Ground state of a quantum graph with two independent loops and twelve Dirichlet ends

The wires are AB, AC, BM, CD, CE, CF, DG, EJ, FI, GH, HK, IJ, KL, LM, AO, BO, DO, EO, FO, GO, HO, IO, JO, KO, LO, MO of length 1. On each, the Hamiltonian is −d²/dx². At an end marked O, ψ = 0. At the vertices A to M, ψ is continuous and its outgoing slopes add up to zero. Bound the lowest level λ₁.

Bounds are rounded outwards (lower ones down, upper ones up), and the tabulated energies are rounded up. Gaps come from the printed bounds.

The total length is 26, and every point has two routes to O that share no wire, so rearrangement onto an interval gives λ₁ ≥ π²/676 ≥ 0.0146.

The torsion function w solves −w″ = 1. Its vertex values, named after the vertices, obey Σ(own − neighbour's)/ℓ = Σℓ/2, summed over a vertex's wires, of lengths ℓ:

6A − 2B − 2C = 3
−2A + 6B − 2M = 3
−A + 4C − D − E − F = 2
−2C + 6D − 2G = 3
−2C + 6E − 2J = 3
−2C + 6F − 2I = 3
−2D + 6G − 2H = 3
−2G + 6H − 2K = 3
−2F + 6I − 2J = 3
−2E − 2I + 6J = 3
−2H + 6K − 2L = 3
−2K + 6L − 2M = 3
−2B − 2L + 6M = 3

So (A, B, C, D, E, F, G, H, I, J, K, L, M) = (751, 671, 961, 751, 757, 757, 671, 641, 689, 689, 631, 631, 641)/414.

wire | ℓ | w, with x from the first end | maximum | ∫w | ∫w²
AB | 1 | 751/414 + 127x/414 − x²/2 | 1.861 at x = 127/414 | 1.801 | 3.2471
AC | 1 | 751/414 + 139x/138 − x²/2 | 2.321 at C | 2.151 | 4.6495
BM | 1 | 671/414 + 59x/138 − x²/2 | 1.712 at x = 59/138 | 1.668 | 2.7836
CD | 1 | 961/414 − x/138 − x²/2 | 2.321 at C | 2.151 | 4.6495
CE | 1 | 961/414 + x/138 − x²/2 | 2.3213 at x = 1/138 | 2.158 | 4.6795
CF | 1 | 961/414 + x/138 − x²/2 | 2.3213 at x = 1/138 | 2.158 | 4.6795
DG | 1 | 751/414 + 127x/414 − x²/2 | 1.861 at x = 127/414 | 1.801 | 3.2471
EJ | 1 | 757/414 + 139x/414 − x²/2 | 1.885 at x = 139/414 | 1.830 | 3.3515
FI | 1 | 757/414 + 139x/414 − x²/2 | 1.885 at x = 139/414 | 1.830 | 3.3515
GH | 1 | 671/414 + 59x/138 − x²/2 | 1.712 at x = 59/138 | 1.668 | 2.7836
HK | 1 | 641/414 + 197x/414 − x²/2 | 1.662 at x = 197/414 | 1.620 | 2.6244
IJ | 1 | 689/414 + x/2 − x²/2 | 1.789 at x = 1/2 | 1.748 | 3.0554
KL | 1 | 631/414 + x/2 − x²/2 | 1.649 at x = 1/2 | 1.607 | 2.5854
LM | 1 | 631/414 + 217x/414 − x²/2 | 1.662 at x = 217/414 | 1.620 | 2.6244
AO | 1 | 751/414 − 272x/207 − x²/2 | 1.814 at A | 0.990 | 1.2564
BO | 1 | 671/414 − 232x/207 − x²/2 | 1.621 at B | 0.894 | 1.0190
DO | 1 | 751/414 − 272x/207 − x²/2 | 1.814 at D | 0.990 | 1.2564
EO | 1 | 757/414 − 275x/207 − x²/2 | 1.829 at E | 0.998 | 1.2752
FO | 1 | 757/414 − 275x/207 − x²/2 | 1.829 at F | 0.998 | 1.2752
GO | 1 | 671/414 − 232x/207 − x²/2 | 1.621 at G | 0.894 | 1.0190
HO | 1 | 641/414 − 217x/207 − x²/2 | 1.548 at H | 0.857 | 0.9364
IO | 1 | 689/414 − 241x/207 − x²/2 | 1.664 at I | 0.915 | 1.0703
JO | 1 | 689/414 − 241x/207 − x²/2 | 1.664 at J | 0.915 | 1.0703
KO | 1 | 631/414 − 212x/207 − x²/2 | 1.524 at K | 0.845 | 0.9097
LO | 1 | 631/414 − 212x/207 − x²/2 | 1.524 at L | 0.845 | 0.9097
MO | 1 | 641/414 − 217x/207 − x²/2 | 1.548 at M | 0.857 | 0.9364

For a positive function, the least value of −w″/w is a lower bound (Barta), so λ₁ ≥ 1/max w ≥ 0.4307. As a trial state, w gives λ₁ ≤ ∫w/∫w² ≈ 36.809/61.246, at most 0.6011.

Grounding one more vertex (ψ = 0 there) gives a lowest level of at most λ₂. The new torsion function peaks at 1.754 for A, 2.112 for B, 1.581 for C, 1.754 for D, 1.733 for E, 1.733 for F, 2.112 for G, 2.239 for H, 2.035 for I, 2.035 for J, 2.281 for K, 2.281 for L and 2.239 for M. With C grounded it has A = 63/68, B = 87/68, D = 63/68, E = 9/10, F = 9/10, G = 87/68, H = 24/17, I = 6/5, J = 6/5, K = 99/68, L = 99/68, M = 24/17 and peaks on KL, so Barta gives λ₂ ≥ 0.632.

The energy of w is 36.809/61.246 ≈ 0.6010, and its variance is 26/61.246 − 0.6010² ≈ 0.0633. Temple's bound is 0.6010 − 0.0633/(0.632 − 0.6010), which leaves nothing. Each further step solves −v″ = w and replaces w by v. The table gives its energy and variance, and Temple's bound both with λ₂ ≥ 0.632 and with λ₂ ≥ 0.837, which an exact count of levels proves.

step | upper | variance | lower, with 0.632 | with 0.837 | smaller gap/upper | time so far
1 | 0.6011 | 0.0633 | no bound | 0.3327 | 45% | <1 ms
2 | 0.5878 | 0.00215 | 0.5391 | 0.5791 | 1.5% | 3 ms
3 | 0.5843 | 0.00080 | 0.5675 | 0.5811 | 0.55% | 6 ms
4 | 0.5828 | 0.000356 | 0.5755 | 0.5813 | 0.26% | 10 ms

With the bound on λ₂ at 1.44 times the last energy, this converges slowly. On a wire of length ℓ, a solution of energy k² is fixed by its end values, which allows an exact count. The number of levels below k² is Σ⌊kℓ/π⌋ plus the number of negative Gaussian pivots of the vertex matrix with diagonal Σ cot kℓ and off-diagonals −1/sin kℓ.

Here every kℓ is below π, so only the pivots count.

k | pivots, A to M | count
0.7625 | 3.14, 2.47, 3.34, 2.51, 2.36, 2.10, 2.14, 2.16, 2.07, 0.397, 1.95, 2.07, 0.00028 | 0
0.7626 | 3.14, 2.47, 3.34, 2.51, 2.36, 2.09, 2.14, 2.16, 2.06, 0.395, 1.95, 2.07, −0.011 | 1

The count alone gives 0.58140 ≤ λ₁ ≤ 0.58156.